Sturm sequences for a spin 7/2 with anisotropy in a tilted field

A spin 7/2 has H = D(Sᶻ)² + bSᶻ − 2hSˣ. Enclose the two lowest levels E₀ and E₁ for
  (a) D = 1, b = −3, h = 1
  (b) D = −1, b = 4, h = 1
  (c) D = 2, b = 2, h = 1
  (d) D = 1, b = 2, h = 1

Bounds are rounded outwards (lower ones down, upper ones up), and square roots are rounded up. Percentages come from the rounded numbers as printed, and are rounded up.

(a) In the states with Sᶻ = k − 7/2, for k = 0 to 7, H is tridiagonal, and the squared element from k to k + 1 is cₖ = h²(k + 1)(7 − k). The diagonal is d = (22.75, 13.75, 6.75, 1.75, −1.25, −2.25, −1.25, 1.75), and c = (7, 12, 15, 16, 15, 12, 7). With √c ≤ (2.7, 3.5, 3.9, 4, 3.9, 3.5, 2.7), Gershgorin gives E₀ ≥ −9.65. Gaussian elimination writes H − E as a sum of squares, weighted by the pivots q₀ = d₀ − E and qₖ₊₁ = dₖ₊₁ − E − cₖ/qₖ. By Sylvester's law of inertia, as many are negative as there are levels below E. They are exact fractions, shown rounded:
E | pivots (rounded) | levels below E
−7.7 | 30.45, 21.22, 13.88, 8.37, 4.54, 2.14, 0.86, 1.26 | 0
−7.6 | 30.35, 21.12, 13.78, 8.26, 4.41, 1.95, 0.20, −25.66 | 1
−3.7 | 26.45, 17.19, 9.75, 3.91, −1.64, 10.60, 1.32, 0.14 | 1
−3.6 | 26.35, 17.08, 9.65, 3.80, −1.87, 9.39, 1.07, −1.18 | 2
So −7.7 < E₀ < −7.6 and −3.7 < E₁ < −3.6. E₁ − E₀ is 4 to within 2.5%.

(b) The diagonal is d = (−26.25, −16.25, −8.25, −2.25, 1.75, 3.75, 3.75, 1.75), and c = (7, 12, 15, 16, 15, 12, 7). With √c ≤ (2.7, 3.5, 3.9, 4, 3.9, 3.5, 2.7), Gershgorin gives E₀ ≥ −28.95.
E | pivots (rounded) | levels below E
−27 | 0.75, 1.42, 10.28, 23.29, 28.06, 30.22, 30.35, 28.52 | 0
−26.9 | 0.65, −0.12, 119.30, 24.52, 28.00, 30.11, 30.25, 28.42 | 1
−17.1 | −9.15, 1.62, 1.42, 4.29, 15.12, 19.86, 20.25, 18.50 | 1
−17 | −9.25, 1.51, 0.79, −4.34, 22.44, 20.08, 20.15, 18.40 | 2
So −27 < E₀ < −26.9 and −17.1 < E₁ < −17. E₁ − E₀ is 9.9 to within 1.1%.

(c) The diagonal is d = (17.5, 7.5, 1.5, −0.5, 1.5, 7.5, 17.5, 31.5), and c = (7, 12, 15, 16, 15, 12, 7). With √c ≤ (2.7, 3.5, 3.9, 4, 3.9, 3.5, 2.7), Gershgorin gives E₀ ≥ −8.4.
E | pivots (rounded) | levels below E
−5.7 | 23.20, 12.90, 6.27, 2.81, 1.50, 3.21, 19.46, 36.84 | 0
−5.6 | 23.10, 12.80, 6.16, 2.67, 1.10, −0.56, 44.54, 36.94 | 1
−0.4 | 17.90, 7.51, 0.30, −49.78, 2.22, 1.15, 7.44, 30.96 | 1
−0.3 | 17.80, 7.41, 0.18, −83.60, 1.99, 0.27, −27.05, 32.06 | 2
So −5.7 < E₀ < −5.6 and −0.4 < E₁ < −0.3. E₁ − E₀ is 5.3 to within 1.9%.

(d) The diagonal is d = (5.25, 1.25, −0.75, −0.75, 1.25, 5.25, 11.25, 19.25), and c = (7, 12, 15, 16, 15, 12, 7). With √c ≤ (2.7, 3.5, 3.9, 4, 3.9, 3.5, 2.7), Gershgorin gives E₀ ≥ −8.65.
E | pivots (rounded) | levels below E
−6.7 | 11.95, 7.36, 4.32, 2.48, 1.49, 1.91, 11.66, 25.35 | 0
−6.6 | 11.85, 7.26, 4.20, 2.28, 0.82, −6.44, 19.71, 25.49 | 1
−2.7 | 7.95, 3.07, −1.96, 9.61, 2.28, 1.38, 5.27, 20.62 | 1
−2.6 | 7.85, 2.96, −2.21, 8.65, 2.00, 0.35, −20.46, 22.19 | 2
So −6.7 < E₀ < −6.6 and −2.7 < E₁ < −2.6. E₁ − E₀ is 4 to within 2.5%.